Bottom of the lowest band, from local energies, in a tetragonal lattice with space group P4nc

A particle in the infinite continuum has H = −∇² + V, where

V = 0.8 C₁ + 0.6 C₂ + 0.4 C₃
C₁ = sin 2z
C₂ = cos x cos z + cos y cos z
C₃ = sin 2x sin y − sin x sin 2y

The coordinates are the phases bᵢ·r of the cell's reciprocal basis, so ∇² = ∂x² + ∂y² + 0.25∂z², with energies in units of ħ²b₁²/2m. Reciprocal vectors G = (h, j, l) have integer entries, and |G|² = h² + j² + 0.25l². Bound the least energy E₀, which is measured from V's mean.

Bounds are rounded outwards (lower ones down, upper ones up). Percentages come from the printed numbers.

Term by term V ≥ −(0.8×1 + 0.6×2 + 0.4×2) = −2.8, and subdividing the cell proves V ≥ v = −1.74. To improve on E₀ ≥ −1.74, write H = (∇ + ∇S)†·(∇ + ∇S) + ε, with S real and periodic. Here ε = V + ∇²S − |∇S|² is the local energy of exp(−S). The first term is nonnegative and annihilates exp(−S), so min ε ≤ E₀ ≤ max ε (Barta).

Build S from C₁, C₂ and C₃. Each symmetrized wave C below has −∇²C = tC, so its coefficient in ∇Cᵢ·∇Cⱼ is that in CᵢCⱼ times (tᵢ + tⱼ − t)/2.

wave | t | size at most
C₁ | 1 | 1
C₂ | 1.25 | 2
C₃ | 5 | 2
C₄ = cos 2z | 1 | 1
C₅ = cos x sin z + cos y sin z | 1.25 | 2
C₆ = cos x cos y | 2 | 1
C₇ = cos x cos y cos 2z | 3 | 1
C₈ = cos x sin 3z + cos y sin 3z | 3.25 | 2
C₉ = cos 2x + cos 2y | 4 | 2
C₁₀ = cos 4z | 4 | 1
C₁₁ = cos 2x cos 2z + cos 2y cos 2z | 5 | 2
C₁₂ = sin 2x sin y sin 2z − sin x sin 2y sin 2z | 6 | 2
C₁₃ = cos 3x cos y + cos x cos 3y | 10 | 2
C₁₄ = sin 3x sin y cos z − sin x sin 3y cos z | 10.25 | 2
C₁₅ = cos 4x + cos 4y | 16 | 2
C₁₆ = cos 3x cos 3y | 18 | 1
C₁₇ = cos 4x cos 2y + cos 2x cos 4y | 20 | 2

C₁² = 1/2 − (1/2) C₁₀, so |∇C₁|² = 1/2 + (1/2) C₁₀
C₁C₂ = (1/2) C₅ + (1/2) C₈, so ∇C₁·∇C₂ = (1/4) C₅ − (1/4) C₈
C₁C₃ = C₁₂, so ∇C₁·∇C₃ = 0
C₂² = 1/2 + (1/2) C₄ + C₆ + C₇ + (1/4) C₉ + (1/4) C₁₁, so |∇C₂|² = 5/8 + (3/8) C₄ + (1/4) C₆ − (1/4) C₇ − (3/16) C₉ − (5/16) C₁₁
C₂C₃ = (1/2) C₁₄, so ∇C₂·∇C₃ = −C₁₄
C₃² = 1/2 − (1/2) C₆ − (1/4) C₉ + (1/2) C₁₃ − (1/4) C₁₅ − (1/2) C₁₆ + (1/4) C₁₇, so |∇C₃|² = 5/2 − 2 C₆ − (3/4) C₉ + (3/4) C₁₅ + 2 C₁₆ − (5/4) C₁₇

For S = s₁C₁ + s₂C₂ + s₃C₃, ε has mean −0.5 s₁² − 0.625 s₂² − 2.5 s₃², and its terms include C₁ times 0.8 − s₁, C₂ times 0.6 − 1.25 s₂ and C₃ times 0.4 − 5 s₃.

The coefficients 0.8, 0.48 and 0.08 would make ∇²S cancel V. Tuned for a term-by-term estimate, S = 0.11 C₁ + 0.39 C₂ + 0.08 C₃ gives
ε = −0.1171125 + 0.69 C₁ + 0.1125 C₂ − 0.0570375 C₄ − 0.02145 C₅ − 0.025225 C₆ + 0.038025 C₇ + 0.02145 C₈ + 0.03331875 C₉ − 0.00605 C₁₀ + 0.04753125 C₁₁ + 0.0624 C₁₄ − 0.0048 C₁₅ − 0.0128 C₁₆ + 0.008 C₁₇.
The waves add up to at most 1.4521 in size, so E₀ ≥ −1.570.

Tuned for the true minimum, S = 0.46 C₁ + 0.28 C₂ + 0.084 C₃ gives
ε = −0.17244 + 0.34 C₁ + 0.25 C₂ − 0.02 C₃ − 0.0294 C₄ − 0.0644 C₅ − 0.005488 C₆ + 0.0196 C₇ + 0.0644 C₈ + 0.019992 C₉ − 0.1058 C₁₀ + 0.0245 C₁₁ + 0.04704 C₁₄ − 0.005292 C₁₅ − 0.014112 C₁₆ + 0.00882 C₁₇.
At (0, 0, π), ε ≈ −0.712, and subdivision proves −0.774 ≤ ε ≤ 0.73 everywhere.

Since min ε is concave in S, it can be maximized numerically, and then proved by subdivision. The listed waves join S in order of their terms' sizes in the last ε above. The shortfall is measured from the upper end of −0.4296 ≤ E₀ ≤ −0.4295, which Ritz's method and a Schur complement give in 423 fully symmetric functions (the ground state is positive, so it has that symmetry).

waves in S | rounded coefficients of C₁, C₂, C₃ | E₀ ≥ | relative shortfall | time
C₁, C₂ and C₃ | 0.45, 0.29, 0.084 | −0.774 | 80% | 30 ms
+ C₅, C₈ | 0.44, 0.34, 0.065 | −0.654 | 52% | 0.2 s
+ C₁₀, C₁₁, C₁₄ | 0.59, 0.41, 0.072 | −0.548 | 28% | 1.5 s
+ C₄, C₇, C₉, C₁₆, C₁₇ | 0.57, 0.40, 0.077 | −0.517 | 20% | 0.7 s
+ C₆, C₁₂, C₁₃, C₁₅ | 0.58, 0.42, 0.079 | −0.497 | 16% | 0.9 s
+ 17 more from the previous row's ε | 0.63, 0.44, 0.078 | −0.463 | 7.8% | 1.5 s

Add one wave to C₁, C₂ and C₃ and optimize again, for six of the 14 others. C₅ with a rounded coefficient of −0.047 gives E₀ ≥ −0.654 (removing 35% of the shortfall), C₈ with 0.023 gives −0.658 (34%), C₉ with −0.0090 gives −0.705 (20%), C₁₀ with −0.049 gives −0.706 (20%) and C₁₁ with 0.014 gives −0.669 (30%). C₁₄ removes little or nothing.

Second-order perturbation theory gives −0.8²×(1/2)/1 − 0.6²×(1/2)/1.25 − 0.4²×(1/2)/5 ≈ −0.4800, which is provably too low, by about 12% of |E₀|.